The C3–C4 π bond order in 2-borylpyridine from density matrices under an energy cap

2-Borylpyridine, C₅H₆BN, is the planar ring N–C(BH₂)–CH–CH–CH–CH, numbered 1 to 6 in that order, with B7 on C2. The ring atoms lie on a circle in the yz plane, with z pointing from its centre to N1 and numbers increasing from +z towards +y, and outside bonds are radial (120° angles within substituents). It has N1–C2 = 1.36, C2–C3 = 1.41, C3–C4 = 1.40, C4–C5 = 1.39, C5–C6 = 1.41, C6–N1 = 1.32, C2–B7 = 1.55, B–H = 1.19 and C–H = 1.09 Å. Ĥ is the Coulomb Hamiltonian of 6 π electrons (42 more are frozen) in 7 orbitals: π₁² π₂² π₃² of Hartree–Fock (RHF) in cc-pVDZ, and the 4 virtual π combinations closest to the STO-3G space. Its rounded integrals define a finite-basis problem, not the continuum one. Energies are in mEh, with totals counted from E(RHF) = −271.965 Eh. The Fock levels are π₁ −538 (26% on N1), π₂ −382 (37% on C4), π₃ −351 (27% on C2), π₄ 139 (46% on B7), π₅ 218 (30% on C6), π₆ 299 (42% on B7) and π₇ 460 (23% on C2). Percentages are uncertified weights of orbitals on atoms and, below, of vectors in excitations i → a of the RHF determinant (only the largest are listed).

ψ is the lowest of 490 ¹A′ states (in Cs), and A is the C3–C4 π bond order, ½(u†v + v†u) summed over spin, for their atomic p_x orbitals u and v. Operators are projected on these states. Atomic orbitals are the valence STO-3G functions, projected on the active orbitals and Löwdin-orthogonalized. Enclose ⟨A⟩ in ψ by semidefinite programs over the 665 elements of the one- and two-electron density matrices, given the electron number N, the spin S and an upper bound U on the energy. Bounds are rounded outwards. Widths are taken from the printed bounds; other table entries, intermediate steps and diagnostics use unrounded values.

The one-electron matrix of A has the rounded eigenvalues −0.5, 0 (×5), 0.5. Filling the unrounded ones from either end with 3 pairs gives A₋ = −1 ≤ A ≤ A₊ = 1. Shell by shell, RHF gives 2×0.1136 (π₁) + 2×0.2193 (π₂) − 2×0.0109 (π₃) ≈ 0.644. Every state has ⟨O†O⟩ ≥ 0 for O ~ aa (D), a†a† (Q) and a†a (G), and ⟨O†O + OO†⟩ ≥ 0 for aaa (T1). For O ~ a†a that keep its spin and spatial symmetry, the eigenstate ψ also obeys 21 Brillouin equations ⟨[Ĥ, O]⟩ = 0 (B) and, being the lowest, stability, ⟨[O†, [Ĥ, O]]⟩ ≥ 0 (St). So ⟨A⟩ lies between the extremes of A over all density matrices that pass these tests and have ⟨Ĥ⟩ ≤ U; no gap is needed. With U = −70.44, from full CI, verified dual solutions give these intervals, whose widths are in units of 0.0371, the distance from RHF's 0.6441 to the uncertified true 0.6070:
conditions | largest block | seconds | energy ≥ | ⟨A⟩ | width
D and occupations ≤ 2 | 28 | 1.1 | −1059 | [A₋, A₊] | 54
DQ | 28 | 1.4 | −322 | [−0.31, 0.94] | 34
DQG | 49 | 3.5 | −82 | [0.43, 0.75] | 8.6
DQG + B | 49 | 3.5 | −82 | [0.51, 0.69] | 4.9
DQG + T1 | 112 | 11 | −73.0 | [0.52, 0.68] | 4.3
DQG + T1 + B | 112 | 10 | −73.0 | [0.562, 0.647] | 2.3

B removes 44% of the DQG width. It cannot raise the energy bound, since the relaxed set is closed under orbital rotations. T1 takes the distance from that bound to U from 11.56 to 2.56, for which a square-root law predicts a width of 0.32×√(2.56/11.56) ≈ 0.15; it is 0.16. Keeping occupations between 0 and 2, DQG + B gives [0.47, 0.72] without D, [0.49, 0.70] without Q and [−0.30, 0.88] without G.

On states of this N and S, with the squares O†O sorted by O's spin, the DQG certificates read, with rounded multipliers, A − 0.43 ⪰ 0.00763(U − Ĥ) + squares, whose mean in ψ includes 38% from singlet G, 25% from triplet G and 14% from singlet D; and 0.75 − A ⪰ 0.00581(U − Ĥ) + squares, whose mean in ψ includes 29% from singlet G, 27% from triplet G and 20% from triplet D. DQG's extreme one-electron density matrices (uncertified) differ most in:
element | of A | at the minimum | in ψ | at the maximum
π₂–π₄ | 0.131 | −0.137 | −0.0004 | 0.144
π₃–π₅ | 0.123 | −0.139 | −0.006 | 0.139
π₂–π₅ | 0.066 | −0.083 | −0.013 | 0.071
π₃–π₆ | 0.077 | −0.067 | −0.004 | 0.061
The minimum has |⟨[Ĥ, O]⟩| = 70 for the rotation of π₂ into π₄, and a violated doublet T1 condition, led by a(π₃) a(π₃) a(π₇). The maximum has |⟨[Ĥ, O]⟩| = 68 for the rotation of π₂ into π₄, and a violated doublet T1 condition, led by a(π₁) a(π₁) a(π₅).

Looser caps give these intervals, beside the extremes over genuine states under the same cap:
cap U | all ¹A′ states (uncertified) | DQG | DQG + B | DQG + B + St
none | – | [A₋, A₊] | [−1.00, 1.00] | [−0.13, 0.95]
0 (RHF) | [0.16, 0.92] | [0.13, 0.93] | [0.29, 0.82] | [0.29, 0.82]
−66.1 (CISD) | [0.50, 0.70] | [0.40, 0.78] | [0.49, 0.70] | [0.49, 0.70]
−70.44 (full CI) | [0.6033, 0.6108] | [0.43, 0.75] | [0.51, 0.69] | [0.51, 0.69]

Under the RHF cap, DQG + B gives a narrower interval than perfect knowledge of which density matrices belong to states would. With no cap, B and St leave 54% of DQG's interval, and B alone 100%.